Sum-rule bounds on the Van Vleck susceptibility of HSeF

HSeF lies in the yz plane, with z pointing from Se to F and H on the +y side. It has Se–H = 1.48 Å, Se–F = 1.78 Å and ∠HSeF = 95°. Ĥ is the Coulomb Hamiltonian of 8 electrons (36 more are frozen) in 8 orbitals: 5a″² 15a′² 16a′² 6a″² of Hartree–Fock (RHF) in aug-cc-pVDZ, and the 4 virtual combinations spanning their coupled response to a magnetic field along x. Its rounded integrals define a finite-basis problem, not the continuum one. Energies are in Eh, with totals counted from E(RHF) = −2499.814 Eh. The Fock levels are 5a″ −0.660 (93% on F), 15a′ −0.639 (74% on F), 16a′ −0.508 (60% on Se), 6a″ −0.376 (94% on Se), v₁ 0.134, v₂ 0.320, v₃ 1.148 and v₄ 1.787. Percentages are uncertified weights of orbitals on atoms and, below, of vectors in excitations i → a of the RHF determinant (only the largest are listed).

ψ is the lowest of 900 ¹A′ states (in Cs). An excited state n, at ω above it, has strength s = |⟨n|L_x|ψ⟩|², with the electrons' angular momentum taken about the centre of nuclear charge. Bound ξ_xx = ½Σs/ω in atomic units, from the sums m_k = Σsωᵏ, which are expectation values in ψ, and a sharp floor under ω. Bounds are rounded outwards. Widths are taken from the printed bounds; other table entries, intermediate steps and diagnostics use unrounded values.

L_x takes ψ into 899 excited ¹A′ states, as 44% 5a″ → v₄, 34% 15a′ → v₃ and 13% 16a′ → v₁. The lowest (88% 16a′ → v₁) has ω ≥ Δ = 0.367. Both ψ and Δ come from an untimed diagonalization, and are then verified. The sums are m₀ = 24.5652, m₁ = 38.1180, m₂ = 67.3678 and m₃ = 124.627. Putting every ω at Δ gives Unsöld's ξ_xx ≤ ½m₀/Δ = 12.283/0.367 ≈ 33.5. The mean is a₁ = m₁/m₀ = 1.5517, so by convexity ξ_xx ≥ 12.283/1.5517 ≈ 7.91. With the variance b₁² = m₂/m₀ − a₁² ≈ 0.3346, the worst case is a 2×2 matrix with elements a₁, b₁ and a* that has one level at Δ. That needs a* = 0.367 + 0.3346/(1.5517 − 0.367) ≈ 0.6494, so ξ_xx ≤ 12.283/(1.5517 − 0.3346/0.6494) ≈ 11.86. From m₃ the true element is a₂ ≈ 0.8926, and 12.283/(1.5517 − 0.3346/0.8926) ≈ 10.43 is a lower bound again. In general the sums through m_2k fix k Lanczos steps, and ξ_xx = ½m₀/(a₁ − b₁²/(a₂ − b₂²/…)). As the derivatives of 1/ω alternate in sign, this is too low when cut off after a_k (Gauss), and too high when closed by the a* that puts a pole at Δ (Radau):
k | a_k | b_k | a* | ξ_xx ≥ | ≤ | width/middle
1 | 1.552 | 0.5785 | 0.6494 | 7.91 | 11.86 | 40%
2 | 0.8926 | 0.4415 | 1.169 | 10.43 | 11.27 | 7.7%
3 | 1.500 | 0.5461 | 1.268 | 11.03 | 11.19 | 1.4%
4 | 3.545 | 1.582 | 1.465 | 11.080 | 11.129 | 0.44%
5 | 3.332 | 1.527 | 1.616 | 11.094 | 11.111 | 0.15%
6 | 2.294 | 1.269 | 2.742 | 11.1026 | 11.1090 | 0.058%
7 | 3.484 | 1.359 | 2.860 | 11.1069 | 11.1087 | 0.016%

The 7 steps take 9 ms. At k = 2, Gauss puts the rounded strengths 6.20 at 0.556 and 18.36 at 1.888, and Radau 3.80 at 0.367, 5.90 at 1.286 and 14.87 at 1.960. The uncertified spectrum's main lines are 2.48 at 0.368 (88% 16a′ → v₁), 5.34 at 1.411 (94% 15a′ → v₃) and 8.94 at 1.989 (75% 5a″ → v₄). Radau's pole at Δ gives 46% of its bound, and the real level 30% of ξ_xx. The upper side has 19% of the unrounded slack.

For comparison, coupled Hartree–Fock with all electrons and all of aug-cc-pVDZ gives ξ_xx = 17.6 (uncertified).

Changing Se–F from 1.78 Å, with new orbitals:
Se–F | Δ | m₀ | a₁ | b₁ | ξ_xx at k = 1 | at k = 7
1.50 Å | 0.366 | 16.97 | 1.424 | 0.687 | [5.95, 10.07] | [9.2235, 9.2255]
2.10 Å | 0.396 | 33.09 | 1.599 | 0.525 | [10.3, 14.3] | [13.6586, 13.6598]

So ξ_xx rises at each step from 1.50 Å to 2.10 Å.